Bounds on ground-state correlations in the t–J model on the ladder with unequal legs at n = 1/4

Spin-½ electrons move on an infinite one-dimensional lattice with sites A and B in each cell, and the operators c are projected so that no site is doubly occupied. Each cell's bonds, with the far end's cell offset in brackets, are of three types:
  α (one leg): A–A(1), with t = 1, J = 0.2
  β (the other leg): B–B(1), with t = 0.5, J = 0.05
  γ (rungs): A–B, with t = 1, J = 0.2
Each site has three bonds.

  H = Σ_bonds [−t T_ij + J(S_i·S_j − (1/4) n_i n_j)],

with T_ij = Σ_σ (c†_iσ c_jσ + h.c.), n_i = n_i↑ + n_i↓ and S_i the spin at i. There are n = 1/4 electrons per site, or 1/2 per cell, and e is the ground-state energy per site. What can be proved about ⟨S(B0)·S(B1)⟩ and ⟨T(A0,B0)⟩ and about other local means, in any ground state averaged over the translations and point symmetries of H? Sites are named by position, so B1 is site B of cell 1.

Bounds and proved ranges are rounded outwards (lower ends down, upper ends up), and a tiny safety margin can shift even round values. Percentages and ratios come from the printed numbers.

Averaging also over spin rotations changes none of the means bounded here. The state's expectation values (moments) have the given density, and obey four more kinds of constraint. Minimizing and maximizing a mean over all symmetric moments that do so is a semidefinite program, whose dual certifies the range.

Positivity: ⟨O†O⟩ ≥ 0 for every O on one bond, and for all linear combinations of the following. Operators are taken from windows: those of radius 0 to 4, counted in bonds, around the sites B0 B1 hold 2, 6, 10, 14 and 18 sites. The largest supplies c_i. That of radius 1 supplies S_i; n_i; c†_i c_j; c_i c_j; ñ_i c_j; S_i c_j; S_i S_j; S_i c_l; ñ_i c_l. Here a pair i, j is a bond; l is two bonds from i; ñ_i = n_i − 2/3. Adjoints and all spin components are included. Positivity is also imposed for all O on the sites A0 B0 A1 B1. These involve 498 moments and give e ≥ −0.5650.

Energy: a ground state lies below every trial state. Uncorrelated sites, filled at random, have energy −9/2560. A Fermi sea with one fixed spin direction on each site (a net spin of 0.12 per site) gives e ≤ −0.5036. Matrix-product states of bond dimension 16, 40 and 100 give e ≤ −0.5341, −0.5357 and −0.5360. So the moments' energy is held below −0.5360.

Stationarity: ⟨[H, O]⟩ = 0 for every number-conserving O. A search among O of low degree gave eleven independent equations with no new moments, raising the bound to −0.5648. An example follows. We write S_ij = ½ c†_i σ c_j + h.c. (σ being the Pauli matrices).
O = Σ_σ c†_iσ c_jσ − h.c., with i = B0, j = A0, gives after merging equivalent terms
  −2⟨n(A0)⟩ + 2⟨n(B0)⟩ + ⟨T(A0,B1)⟩ − ⟨n(A0) T(B0,A1)⟩ + 0.1⟨n(A1) T(A0,B0)⟩ + 4⟨S(A0)·S(B0,A1)⟩ − 0.4⟨S(A1)·S(A0,B0)⟩ + 0.5⟨n(B0) T(A0,B1)⟩ − 0.025⟨n(B1) T(A0,B0)⟩ − 2⟨S(B0)·S(A0,B1)⟩ + 0.1⟨S(B1)·S(A0,B0)⟩ = 0.
From the best trial state's unrounded means these terms are about −0.62544, 0.37456, 0.35558, −0.04502, 0.00894, −0.13972, 0.01832, 0.01447, −0.00136, 0.04250 and −0.00282, with sum 0.00001. Without stationarity, the moments found at the lowest and highest ⟨S(B0)·S(B1)⟩ make it 0.26 and 0.07.

Stability: the state is a ground state of H − μN for some chemical potential μ, so ⟨O†[H − μN, O]⟩ ≥ 0. This is imposed for linear combinations of one-site operators from the window of radius 1. Since μ is unknown, they have to conserve N. For Hermitian O it is the sum rule ⟨[O, [H, O]]⟩ ≥ 0:
  O = n(B0) gives ⟨T(A0,B0)⟩ + ⟨T(B0,B1)⟩ ≥ 0;
  O = Sᶻ(B0) gives 0.25⟨T(A0,B0)⟩ − (2/15)⟨S(A0)·S(B0)⟩ + 0.25⟨T(B0,B1)⟩ − (1/15)⟨S(B0)·S(B1)⟩ ≥ 0.

The table has the proved ranges as constraints are added, and then as some are weakened again.
constraints | ⟨S(B0)·S(B1)⟩ | ⟨T(A0,B0)⟩ | seconds
single bonds and energy | −0.1630 to 0.0528 | 0.074 to 0.501 | <0.1
positivity and energy | −0.0384 to 0.0129 | 0.301 to 0.500 | 2
+ stationarity | −0.0297 to 0.0111 | 0.330 to 0.472 | 2
+ stability | −0.0297 to 0.0111 | 0.330 to 0.472 | 2
all four, with the mean-field ceiling −0.5036 | −0.0461 to 0.0202 | 0.250 to 0.477 | 2
no energy ceiling | −0.1918 to 0.0769 | −0.085 to 0.500 | 2
no energy ceiling and no stability | −0.1919 to 0.0773 | −0.501 to 0.501 | 1
For ⟨S(B0)·S(B1)⟩, stationarity narrows the range by 20%. With no ceiling it is 6.6 times as wide. For ⟨T(A0,B0)⟩, stationarity narrows the range by 29%. With no ceiling it is 4.1 times as wide, and there stability cuts 42% of the range.

With all constraints, the proved ranges are these, beside uncertified values.
mean | bonds apart | proved range | best trial state | mean field
⟨n(B0)⟩ | 0 | 0.142 to 0.204 | 0.187 | 0.176
⟨n(A0)⟩ | 0 | 0.296 to 0.358 | 0.313 | 0.324
⟨T(A0,B0)⟩ | 1 | 0.330 to 0.472 | 0.444 | 0.473
⟨T(A0,A1)⟩ | 1 | 0.441 to 0.595 | 0.469 | 0.433
⟨T(B0,B1)⟩ | 1 | 0.185 to 0.353 | 0.295 | 0.203
⟨T(B0,B2)⟩ | 2 | −0.019 to 0.298 | 0.184 | −0.046
⟨T(A0,B1)⟩ | 2 | 0.287 to 0.396 | 0.356 | 0.295
⟨S(B0)·S(B1)⟩ | 1 | −0.0297 to 0.0111 | −0.0091 | 0.0052
⟨S(A0)·S(A1)⟩ | 1 | −0.058 to 0.018 | −0.024 | 0.014
⟨S(A0)·S(B0)⟩ | 1 | −0.035 to 0.009 | −0.013 | 0.0003
⟨S(A0)·S(B1)⟩ | 2 | −0.040 to 0.011 | −0.022 | 0.009
⟨n(A0) n(B0)⟩ | 1 | 0.000 to 0.048 | 0.017 | 0.001
⟨n(B0) n(B1)⟩ | 1 | 0.001 to 0.053 | 0.019 | 0.021
⟨n(A0) n(A1)⟩ | 1 | 0.001 to 0.085 | 0.052 | 0.058
⟨n(B0) n(B2)⟩ | 2 | 0.000 to 0.082 | 0.031 | 0.031
⟨n(A0) n(B1)⟩ | 2 | 0.009 to 0.062 | 0.041 | 0.035

The sign of the spin correlation is left open for ⟨S(B0)·S(B1)⟩, ⟨S(A0)·S(A1)⟩, ⟨S(A0)·S(B0)⟩ and ⟨S(A0)·S(B1)⟩. The ranges prove, for instance, ⟨n(A0)⟩ > ⟨n(B0)⟩ and ⟨T(A0,A1)⟩ > ⟨T(B0,B1)⟩. They exclude the mean-field value of ⟨T(A0,B0)⟩, ⟨T(A0,A1)⟩ and ⟨T(B0,B2)⟩. The energy itself is known to 5.4% of the 0.5325 gained over the uncorrelated sites: −0.5648 ≤ e ≤ −0.5360.